A ground-state bootstrap for a spin-½ chain with XX, ZZ and Z terms

Each site n ∈ ℤ has a spin ½, with Pauli matrices Xₙ, Yₙ, Zₙ, and

H = Σₙ [−XₙXₙ₊₁ − 0.25 ZₙZₙ₊₁ − 0.5 Zₙ].

Without a trial state, bound ⟨Zₙ⟩ and the energy per site, e, in every translation-invariant ground state.

Bounds are rounded outwards (lower ones down, upper ones up). Widths and percentages come from the printed bounds.

A ground state is stationary and no local operator A can lower its energy, so ⟨[H, A]⟩ = 0 and ⟨A†[H, A]⟩ ≥ 0. Here

[H, Xₙ] = 2i(−0.5Yₙ − 0.25Zₙ₋₁Yₙ − 0.25YₙZₙ₊₁),
[H, Yₙ] = 2i(0.5Xₙ − Xₙ₋₁Zₙ + 0.25Zₙ₋₁Xₙ + 0.25XₙZₙ₊₁ − ZₙXₙ₊₁),
[H, Zₙ] = 2i(Xₙ₋₁Yₙ + YₙXₙ₊₁).

A semidefinite program over locally translation-invariant density matrices on three spins gives only ⟨Zₙ⟩ ≥ −1. Each line adds one equation, or the real part of one inequality, rescaled and with its strings translated to the origin. It was picked for its gain and brevity, from up to 12 violated ones tried at that step. Its value at the previous optimum and the program's new bound follow. Any last steps that gained almost nothing are left out.
- A = Z₂ − X₁X₂ − iX₁Y₂: ⟨10Z₁ + 18X₁X₂ − 2Y₁Y₂ − 8X₁X₃ + X₁X₂Z₃ + 4X₁Z₂X₃ − Z₁Y₂Y₃ − 2Z₁Z₂Z₃⟩ ≥ 12 (was −8.00), and now ⟨Zₙ⟩ ≥ −0.007.
- A = 3X₁ + iY₁: ⟨2Z₁ + 2X₁X₂ + 5Z₁Z₂⟩ ≥ 3 (was 1.42), and now ⟨Zₙ⟩ ≥ 0.033.
- A = 2X₂ + 2iY₂ − X₁Z₂: ⟨5Z₁ + 22X₁X₂ + 4Y₁Y₂ + 9Z₁Z₂ − 8X₁X₃ + X₁X₂Z₃ + 4X₁Z₂X₃ + Z₁Y₂Y₃⟩ ≥ 16 (was 14.70), and now ⟨Zₙ⟩ ≥ 0.080.
- A = X₁Y₂: ⟨4Z₁ − 2X₁X₂ + 2Y₁Y₂ − X₁X₂Z₃ + 4X₁Z₂X₃ + Z₁Y₂Y₃⟩ = 0 (was −0.93), and now ⟨Zₙ⟩ ≥ 0.106.

Starting afresh from ⟨Zₙ⟩ ≤ 1:
- A = X₁Y₂: ⟨4Z₁ − 2X₁X₂ + 2Y₁Y₂ − X₁X₂Z₃ + 4X₁Z₂X₃ + Z₁Y₂Y₃⟩ = 0 (was 4.00), and now ⟨Zₙ⟩ ≤ 0.882.

Starting afresh from e ≤ 1.098:
- A = X₂ + 2iY₂ − 2X₁Z₂: ⟨9Z₁ + 34X₁X₂ + 6Y₁Y₂ + 9Z₁Z₂ − 16X₁X₃ + X₁X₂Z₃ + 4X₁Z₂X₃ + Z₁Y₂Y₃⟩ ≥ 20 (was −52.24), and now e ≤ −0.211.
- A = 2X₁ + iY₁Z₂ + iZ₁Y₂: ⟨2Z₁ + 6X₁X₂ − Y₁Y₂ + 6Z₁Z₂ + 8X₁X₃ − 2Z₁Z₃⟩ ≥ 2 (was −5.95), and now e ≤ −0.459.
- A = 2X₁X₂ + iX₁Y₂ + iY₁X₂: ⟨6Z₁ + 4X₁X₂ − 2Y₁Y₂ − Z₁Z₂ + Z₁Z₃ − 2Z₁Z₂Z₃⟩ ≥ 4 (was 1.87), and now e ≤ −0.517.

The state may be averaged over complex conjugation and over the Pauli strings that commute with H, which settles many equations. With the remaining ones that fit the window (for single strings A within it), and the inequalities of all A on k adjacent spins, the bounds are as follows. Widths are those of e, relative to the estimate |e| ≈ 1.11527 from the trial state below.

spins | k | equations | ⟨Zₙ⟩ | e | width / |e| | time
3 | 2 | 2 | 0.290 to 0.882 | −1.185 to −0.846 | 30% | 0.08 s
4 | 3 | 10 | 0.390 to 0.801 | −1.154 to −0.999 | 14% | 0.2 s
5 | 3 | 44 | 0.405 to 0.745 | −1.138 to −1.034 | 9.3% | 0.6 s
6 | 3 | 184 | 0.407 to 0.704 | −1.130 to −1.053 | 6.9% | 9 s

A matrix-product state of bond dimension 16 has ⟨Zₙ⟩ = 0.4189 and proves e ≤ −1.11527. On six spins:

conditions | ⟨Zₙ⟩
equations only | −0.620 to 0.704
equations, k = 1 | 0.005 to 0.704
equations, k = 2 | 0.320 to 0.704
equations, k = 3 | 0.407 to 0.704
e ≤ −1.11527 only | 0.294 to 0.632
equations, k = 3, e ≤ −1.11527 | 0.407 to 0.517

On six spins positivity alone gives e ≥ −1.130, and commutators add nothing to these digits. Without a trial state, the best bounds are 0.407 ≤ ⟨Zₙ⟩ ≤ 0.704 and −1.130 ≤ e ≤ −1.053. They come from the first table's row for six spins. The programs' certificates are not printed.